Casimir bounds for Cu₈Cr₄ as a polyhedron of 7 quadrilaterals and 2 pentagons

Sites 1, 3, 5, 6, 7, 9, 10, 11 are Cu²⁺ (s = 1/2); sites 2, 4, 8, 12 are Cr³⁺ (s = 3/2). H = Σ J Sᵢ·Sⱼ over 19 bonds (model values, cm⁻¹):
J = 40 on 1–6, 1–10, 3–6, 5–6, 6–7, 7–10, 9–10, 10–11
J = 16 on 4–12
J = 10 on 2–3, 4–5, 8–9, 11–12
J = −10 on 1–2, 2–11, 3–4, 5–8, 7–8, 9–12
Bound E₀, the lowest of its 65,536 energies, by splitting H into solvable pieces.

Bounds are rounded outwards (lower ones down, upper ones up). Gaps, the slack and its shares come from the printed numbers.

If H is a sum of pieces, E₀ is at least the sum of their lowest eigenvalues. S(A) sums the spins on the sites A, so S(A)² = Σ s(s+1) + 2Σ Sᵢ·Sⱼ. Two such spins of sizes a and b, coupled to c (written a ⊗ b → c), have S(A)·S(B) = [c(c+1) − a(a+1) − b(b+1)]/2. Images are under (1 7)(2 8)(3 9)(4 12)(5 11)(6 10).

Minimizing each bond, E₀ ≥ −6×10×(1/2)×(3/2) − 8×40×(1/2)×(1/2 + 1) − 4×10×(1/2)×(3/2 + 1) − 16×(3/2)×(3/2 + 1) = −395. That would need S₆·S(1,3,5,7) = −4×0.75 = −3, below its minimum −1.5.

A star is a site with some of its neighbours. A linear program shares the couplings among stars:
  40 S₆·S(1,3,5,7) ≥ −40×(1/2)×(2 + 1) = −60; likewise S₁₀·S(1,7,9,11)
  8 S₄·S(5,12) ≥ −8×(3/2)×(2 + 1) = −36; likewise S₁₂·S(4,11)
  −10 S₁·S₂ ≥ −10×(1/2)×(3/2) = −7.5; likewise S₇·S₈
  10 S₂·S₃ ≥ −10×(1/2)×(3/2 + 1) = −12.5; likewise S₈·S₉
  −10 S₂·S₁₁ ≥ −10×(3/2)×(1/2) = −7.5; likewise S₅·S₈
  −10 S₃·S₄ ≥ −10×(1/2)×(3/2) = −7.5; likewise S₉·S₁₂
  2 S₄·S₅ ≥ −2×(1/2)×(3/2 + 1) = −2.5; likewise S₁₁·S₁₂
Pairs in several pieces get their full J: 8 + 2 = 10 on 4–5; 2×8 = 16 on 4–12 (and pairs equivalent by symmetry). So E₀ ≥ −2×60 − 2×36 − 2×7.5 − 2×12.5 − 2×7.5 − 2×7.5 − 2×2.5 = −267. Bicliques such as S(1,3)·S(2,6) gain nothing.

Any state's mean energy bounds E₀ from above. A collinear state with 3, 4, 6, 10 down frustrates 3–6, 8–9, 11–12 and gives −36 − 7×10 − 8×7.5 + 2×7.5 + 10 = −141. In a coupled state Sᵢ acts as gᵢS(A) (projection theorem), with g = 1 at first. Joining A to B adds the energy K times the product S(A)·S(B), where K = Σ J gᵢgⱼ over the bonds between them:
  Align S(1,5,7) to 3/2: g = 1/3.
  S₄ with S₁₂, 3/2 ⊗ 3/2 → 0: product (0 − 3.75 − 3.75)/2 = −3.75, K = 16, energy −60.
  S₂ with S₃, 3/2 ⊗ 1/2 → 1: product (2 − 3.75 − 0.75)/2 = −1.25, K = 10, energy −12.5; g scales by (3.75 − 1.25)/2 = 5/4 and −1/4.
  S(1,5,7) with S₆, 3/2 ⊗ 1/2 → 1: product (2 − 3.75 − 0.75)/2 = −1.25, K = 3×40×(1/3) = 40, energy −50; g scales by (3.75 − 1.25)/2 = 5/4 and −1/4.
  S(1,5,6,7) with S₁₁, 1 ⊗ 1/2 → 3/2: product (3.75 − 2 − 0.75)/2 = 0.5, K = 0, energy 0; g scales by (2 + 0.5)/3.75 = 2/3 and 1/3.
  S(1,5,6,7,11) with S₁₀, 3/2 ⊗ 1/2 → 1: product (2 − 3.75 − 0.75)/2 = −1.25, K = 2×40×(5/18) + 40×(1/3) = 320/9, energy −400/9; g scales by (3.75 − 1.25)/2 = 5/4 and −1/4.
  S₈ with S₉, 3/2 ⊗ 1/2 → 1: product (2 − 3.75 − 0.75)/2 = −1.25, K = 10, energy −12.5; g scales by (3.75 − 1.25)/2 = 5/4 and −1/4.
  S(1,5,6,7,10,11) with S(2,3), 1 ⊗ 1 → 2: product (6 − 2 − 2)/2 = 1, K = −10×(25/72)×(5/4) + 40×(−1/4)×(−5/24) − 10×(5/12)×(5/4) = −1075/144, energy −1075/144; g scales by 1/2 and 1/2.
  S(1,2,3,5,6,7,10,11) with S(8,9), 2 ⊗ 1 → 3: product (12 − 6 − 2)/2 = 2, K = −2×10×(25/144)×(5/4) + 40×(−1/4)×(−1/8) = −445/144, energy −445/72.
So E₀ ≤ −60 − 2×12.5 − 50 − 400/9 − 1075/144 − 445/72 < −193.09, with S = 3 carried by S(1,2,3,5…11).

method | certified E₀ | relative gap to −209.83
19 bonds | ≥ −395.00 | 88%
+ 62 stars | ≥ −267.00 | 27%
+ 7 bicliques | ≥ −267.00 | 27%
+ mixtures of S(A)², S(B)², S(A)·S(B) on pairs, ≤ 6 connected sites, stars or bicliques (0.5 s) | ≥ −238.00 | 13%
SDP, ⟨O†O⟩ ≥ 0 for O linear in the spins (36 moments, <0.1 s) | ≥ −365.72 | 74%
SDP, O quadratic (915 moments, 0.7 s) | ≥ −217.13 | 3.5%
collinear | ≤ −141.00 | 33%
coupled | ≤ −193.09 | 8.0%
matrix-product state (80 multiplets kept, S = 3, 1 s) | ≤ −209.83 | 0

Uncertified ⟨Sᵢ·Sⱼ⟩, averaged over images, in the matrix-product state (coupled state in brackets): 0.45 (0.43) on 1–2, −0.31 (−0.38) on 1–6, −0.39 (−0.38) on 1–10, −0.95 (−1.25) on 2–3, 0.54 (0.48) on 2–11, 0.35 (0.00) on 3–4, −0.17 (0.06) on 3–6, −0.16 (0.00) on 4–5, −3.62 (−3.75) on 4–12, −0.41 (−0.42) on 5–6. The last split's slack, −209.83 + 267 = 57.17, divides among its pieces by how far their means in that state (from unrounded correlations) exceed their minima:
piece | mean | minimum | share with images
40 S₆·S(1,3,5,7) | −51.6 | −60 | 29%
8 S₄·S(5,12) | −30.2 | −36 | 20%
−10 S₃·S₄ | −3.5 | −7.5 | 14%
−10 S₁·S₂ | −4.5 | −7.5 | 10%
10 S₂·S₃ | −9.5 | −12.5 | 10%
2 S₄·S₅ | −0.3 | −2.5 | 8%
−10 S₂·S₁₁ | −5.4 | −7.5 | 7%
Rounding makes the shares total 98%.